A quantum dot of 13 unit cubes in three layers

Layer 1:
· A · ·
B C · ·
D E · ·

Layer 2:
· · · ·
F G · ·
H I · ·

Layer 3:
· · · ·
· · · ·
J K L M

Layers are stacked along z, with x to the right and y up the page. Bound the lowest eigenvalue λ of the continuum −∇² in the union of A to M, with ψ = 0 on its surface. How much does λ rise when one cube is removed?

Bounds, including those on each rise, are rounded outwards (lower ones down, upper ones up). Gaps and rises come from the printed bounds.

Enlarging the dot lowers λ, so the enclosing 4×3×3 box gives λ ≥ π²(1/16 + 1/9 + 1/9) ≥ 2.810. The ball of the same volume 13, with a radius just under 1.4587, lies lower too (Faber–Krahn), so λ ≥ π²/1.4587² ≥ 4.638. Along a wall-to-wall chord of length ℓ, the kinetic energy is at least π²/ℓ² per unit probability. Summed over the axis-parallel chords through a point, 1/ℓ² is 1/9 + 1/9 + 1/4 = 17/36 in E; 1/9 + 1/4 + 1/4 = 11/18 in C, D, H and I; 1/4 + 1/4 + 1/4 = 3/4 in B, F and G; 1/16 + 1/9 + 1 = 169/144 in J and K; 1/16 + 1 + 1 = 33/16 in L and M; 1/9 + 1 + 1 = 19/9 in A. So λ ≥ 17π²/36 ≥ 4.660.

A plane section, which costs at least its own lowest level (certified separately), can replace two of the chords. Each cube then pays for its section and for the chord normal to it.

normal | sections and their lower bounds | a cheapest cube | λ ≥
x | ACEGIK 4.48; BDFHJ 4.69; L, M 19.73 | K: 4.48 + π²/16 | 5.09
y | DEHIJKLM 3.47; BCFG 4.93; A 19.73 | E: 3.47 + π²/9 | 4.56
z | ABCDE 4.69; FGHI 4.93; JKLM 10.48 | D: 4.69 + π²/9 | 5.78

The inscribed 2×2×2 box BCDEFGHI gives λ ≤ 3π²/4 ≤ 7.403. A better trial state mixes the normalized ground states of three boxes, each extended by zero: u₁ on BCDEFGHI (2×2×2, level 7.403), u₂ on DEHIJK (2×1×3, level 13.44) and u₃ on ACE (1×3×1, level 20.84). Where they overlap, (∫uᵢuⱼ, ∫∇uᵢ·∇uⱼ) is (0.486, 2.94) for u₁u₂; (0.291, 1.77) for u₁u₃; (0.0769, 0.359) for u₂u₃. These are rounded to the safe side, and ψ = 20u₁ + 2u₂ + u₃ has ∫ψ² ≥ 455.8276 and ∫|∇ψ|² ≤ 3343.236, so λ ≤ 7.335.

Hersch's method gives each shared face its own number p, and adds p∫ψ² over that face to the energy on one side and −p∫ψ² on the other, which changes nothing in total. Each cube then separates into intervals with these Robin coefficients at their ends (∞ at walls), and λ is at least the lowest cube's level. The table gives each interval's two coefficients and its ground state, with rounded constants and coordinates measured within the cube, and adds up the exact levels, each rounded down.

cube | x ends: ground state | y | z | level ≥
A | (∞, ∞): sin(πx) | (−3.58, ∞): sinh(3.57(1−y)) | (∞, ∞): sin(πz) | 9.86 − 12.78 + 9.86 = 6.94
B | (∞, −0.19): sin(1.44x) | (0.1, ∞): sin(1.63(1−y)) | (∞, −0.13): sin(1.48z) | 2.07 + 2.66 + 2.20 = 6.93
C | (0.19, ∞): sin(1.68(1−x)) | (0.05, 3.58): sin(1.27(1−y) + 0.34) | (∞, 0.01): sin(1.58z) | 2.83 + 1.61 + 2.48 = 6.92
D | (∞, 0.02): sin(1.58x) | (∞, −0.1): sin(1.50y) | (∞, −0.15): sin(1.47z) | 2.50 + 2.26 + 2.15 = 6.91
E | (−0.02, ∞): sin(1.56(1−x)) | (∞, −0.05): sin(1.54y) | (∞, −0.16): sin(1.46z) | 2.42 + 2.36 + 2.13 = 6.91
F | (∞, −0.06): sin(1.53x) | (−0.29, ∞): sin(1.36(1−y)) | (0.13, ∞): sin(1.65(1−z)) | 2.34 + 1.85 + 2.72 = 6.91
G | (0.06, ∞): sin(1.61(1−x)) | (−0.27, ∞): sin(1.38(1−y)) | (−0.01, ∞): sin(1.56(1−z)) | 2.58 + 1.89 + 2.44 = 6.91
H | (∞, −0.02): sin(1.56x) | (∞, 0.29): sin(1.74y) | (0.15, 2.38): sin(1.22(1−z) + 0.47) | 2.42 + 3.01 + 1.48 = 6.91
I | (0.02, ∞): sin(1.58(1−x)) | (∞, 0.27): sin(1.73y) | (0.16, 2.16): sin(1.20(1−z) + 0.51) | 2.50 + 2.97 + 1.43 = 6.90
J | (∞, 0.03): sin(1.59x) | (∞, ∞): sin(πy) | (−2.38, ∞): sinh(2.34(1−z)) | 2.52 + 9.86 − 5.46 = 6.92
K | (−0.03, 3.58): sin(1.22(1−x) + 0.33) | (∞, ∞): sin(πy) | (−2.16, ∞): sinh(2.10(1−z)) | 1.48 + 9.86 − 4.40 = 6.94
L | (−3.58, 3.58): exp(−3.58x) | (∞, ∞): sin(πy) | (∞, ∞): sin(πz) | −12.82 + 9.86 + 9.86 = 6.90
M | (−3.58, ∞): sinh(3.57(1−x)) | (∞, ∞): sin(πy) | (∞, ∞): sin(πz) | −12.78 + 9.86 + 9.86 = 6.94

Hence λ ≥ 6.90, set by I and L, which beats the planes' 5.78. Subdividing tightens this. Each row below uses the optimal p on its grid for the lower bound, and Rayleigh–Ritz with piecewise triquadratic functions for the upper one. Graded parts grow as 1:3:5 from both ends.

parts per side | numbers p | functions | lower | upper | gap/upper | time
1 | 18 | 39 | 6.92 | 7.21 | 4.0% | 8 ms
2 equal | 228 | 535 | 7.00 | 7.14 | 2.0% | 30 ms
4 equal | 2160 | 5391 | 7.056 | 7.118 | 0.87% | 0.5 s
4 graded | 2160 | 5391 | 7.072 | 7.114 | 0.59% | 0.5 s
6 graded | 7668 | 19559 | 7.090 | 7.111 | 0.30% | 4.2 s

Removing a cube can only raise λ. The same method encloses the new level, here for seven of the cubes, favouring the well-occupied ones, beside the (uncertified) probability that each held before. Rises are measured from [7.090, 7.111].

removed | probability | lower | upper | rise
C, which cuts off A | 12% | 9.46 | 9.71 | 33% to 37%
D | 11% | 9.53 | 9.83 | 34% to 39%
E | 11% | 9.58 | 9.88 | 34% to 40%
G | 12% | 10.04 | 10.28 | 41% to 45%
H | 15% | 10.02 | 10.27 | 40% to 45%
I | 15% | 10.09 | 10.35 | 41% to 46%
J | 0.5% | 7.243 | 7.273 | 1.8% to 2.6%